Beyond T2 with three-electron density matrices: diaminoacetylene (H₂NCCNH₂) with C1–C2 at 1.8 Å, (6e, 6o)

The model geometry is C2, with these bond lengths in Å: C1–N1, C2–N2 1.35; C1–C2 1.21; N1–H1, N2–H4 1.05; N1–H2, N2–H3 0.87. Angles: N1–C1–C2 180°, C1–C2–N2 180°, H1–N1–C1 113°, H2–N1–C1 121°. Dihedrals: H1–N1–N2–H3 −90°, H2–N1–N2–H3 116°, H4–N2–N1–H1 64°. From there C1–C2 is set to 1.8 Å, the pieces moving rigidly. H is the Coulomb Hamiltonian of 6 electrons in the 6 natural orbitals of a ¹A CASSCF/6-31G solution, with 12 inner orbitals (6 a, 6 b) kept full. This finite model is defined by its integrals in double precision, and its lower bounds say nothing about the continuum.

Orbitals (C2 labels; main atomic weights):
1 (a): σ(C1–C2); C 2s 52%, C 2p 47%
2 (a), 3 (b): π(C1–C2); C 2p 95%
4 (b), 5 (a): π*(C1–C2); C 2p 90%
6 (b): σ*(C1–C2); C 2s 66%, C 2p 27%

The determinant Φ with occupations |222000⟩ lies at −186.4293 hartree. E is H's lowest singlet eigenvalue, in millihartree (mEh) from there, and −E will be called the correlation energy. How much of the gap that the two-electron conditions leave do the four three-electron conditions close, and which of them matter?

Energy bounds are rounded outwards (lower ones down, upper ones up). The gaps and percentages that follow come from the printed numbers, except the last sentence's shares, which are rounded to add up to 100%.

⟨H⟩ is linear in the one- and two-electron density matrices (the moments), so its minimum under conditions that every state obeys is a lower bound, here certified in interval arithmetic. The minimizing moments are called the optimum. With annihilators a, occupations n = a†a and their total N, ⟨B†B⟩ ≥ 0 for any linear combination B of monomials aa (D), a†a† (Q) or a†a (G). For aaa (T1) or a†aa (T2), the three-electron terms cancel in ⟨B†B + BB†⟩ ≥ 0. The moments are spin-invariant, and obey the sum rules ⟨X(N − 6)⟩ = ⟨XS_z⟩ = 0 for X = 1 or a†a.

Full CI (92 ¹A functions) gives a state Ψ with the leading weights |222000⟩ 0.747, |202200⟩ 0.050, |220020⟩ 0.050, |211110⟩ 0.041, |121011⟩ 0.028, |112101⟩ 0.028. Ψ proves E ≤ −208.656 and is numerically exact, so a lower bound's gap to that is its own slack. With two-electron moments alone:
conditions | E ≥ | gap | gap over −E | seconds
DQG | −224.49 | 15.834 | 7.6% | 0.06
DQG+T1 | −217.63 | 8.974 | 4.3% | 0.1
DQG+T1+T2 | −212.17 | 3.514 | 1.7% | 0.5

T1 and T2 each ask only that a sum of two squares be positive. With three-electron moments as further unknowns, each square can be held positive alone: ⟨B†B⟩ ≥ 0 for B of type aaa (D3) and a†a†a† (Q3), which add up to T1, and a†aa (E3) and a†a†a (F3), which add up to T2. The sum rules, now also with X = a†a†aa, tie the 20 electron triples to the 15 pairs. The unknowns grow from 201 to 1,571, and the new conditions are matrices of these sizes, by spatial symmetry.
operators | a | b
D3, Q3, spin 1/2 | 35 | 35
D3, Q3, spin 3/2 | 10 | 10
E3, F3, spin 1/2 | 108 | 108
E3, F3, spin 3/2 | 45 | 45

Each line below adds some of them to DQG+T1+T2. An eigenvalue is the least value of a condition's mean square over B with coefficients of norm 1, and the last column has those below −10⁻⁵ of the conditions left out, at the optimum found. That optimum is uncertified. Its three-electron moments do not enter ⟨H⟩ and need not be unique, so one violated inequality can sometimes be mended at no cost, even where the whole condition cannot.
added | E ≥ | gap over −E | share of the DQG+T1+T2 gap closed | seconds | eigenvalues
D3 and Q3 | −212.14 | 1.7% | 0.9% | 2.8 | E3 −0.014, F3 −0.014
E3 | −209.326 | 0.32% | 81% | 3.9 | D3 −0.00013, Q3 −0.00061, F3 −0.0014
F3 | −209.264 | 0.29% | 83% | 4.1 | D3 −0.00061, Q3 −0.00013, E3 −0.0011
E3 and F3 | −209.027 | 0.18% | 89% | 4.8 | D3 −0.00003, Q3 −0.00002
all four | −209.026 | 0.18% | 89% | 5.1 | –

With D3 and Q3, the optimum violates F3, for example on orbitals 1 [σ(C1–C2)], 2, 3 [π(C1–C2)], 4, 5 [π*(C1–C2)] and 6 [σ*(C1–C2)]. Take B₁ = a†₁↑a†₆↑a₁↓, B₂ = a†₁↑a†₂↑a₄↓ and B₃ = a†₁↑a†₃↑a₅↓.
rounded mean of | Ψ | optimum
B₁†B₁ = (1−n₁↑)n₁↓(1−n₆↑) = n₁↓ − n₁↑n₁↓ − n₁↓n₆↑ + n₁↑n₁↓n₆↑ | 0.0143 | 0.0134
B₂†B₂ = (1−n₁↑)(1−n₂↑)n₄↓ | 0.0065 | 0.0033
B₃†B₃ = (1−n₁↑)(1−n₃↑)n₅↓ | 0.0065 | 0.0032
B₁†B₂ = −(1−n₁↑)a†₁↓a†₂↑a₆↑a₄↓ | 0.0062 | 0.0058
B₁†B₃ = −(1−n₁↑)a†₁↓a†₃↑a₆↑a₅↓ | −0.0062 | −0.0058
B₂†B₃ = −(1−n₁↑)a†₃↑a†₄↓a₅↓a₂↑ | −0.0027 | 0.0007
For B = B₁ − B₂ + B₃, the last column gives ⟨B†B⟩ = 0.0134 + 0.0033 + 0.0032 − 2×0.0058 − 2×0.0058 − 2×0.0007 = −0.0047, against 0.0079 in Ψ. T2 lets this pass, because the optimum's ⟨BB†⟩ is about 1.5, which makes up for it. Imposing this 3×3 block alone gains next to nothing.

The optima can be compared with Ψ. In this selection, n with no arrow counts both spins, and S is an orbital's spin.
rounded mean of | Ψ | all four | DQG+T1+T2 | DQG
n₁ | 1.895 | 1.895 | 1.892 | 1.886
n₂ | 1.767 | 1.766 | 1.761 | 1.764
n₃ | 1.767 | 1.766 | 1.760 | 1.764
n₄, n₅ | 0.219 | 0.220 | 0.223 | 0.220
n₆ | 0.132 | 0.132 | 0.141 | 0.148
a†₄↑a†₄↓a₂↓a₂↑ | −0.236 | −0.237 | −0.236 | −0.235
a†₅↑a†₅↓a₃↓a₃↑ | −0.236 | −0.237 | −0.236 | −0.235
a†₆↑a†₆↓a₁↓a₁↑ | −0.123 | −0.123 | −0.121 | −0.118
S₂·S₃ | −0.031 | −0.031 | −0.034 | −0.018
S₄·S₅ | −0.031 | −0.031 | −0.034 | −0.027

So −209.026 ≤ E ≤ −208.656. The three-electron conditions divide the gap by about 3.514/0.370 = 9.5, for 10 times the run time. What is left is the sum of the certificate's squares in Ψ. In the one found, before rounding, E3 holds 56%, F3 holds 42% and the others 2%.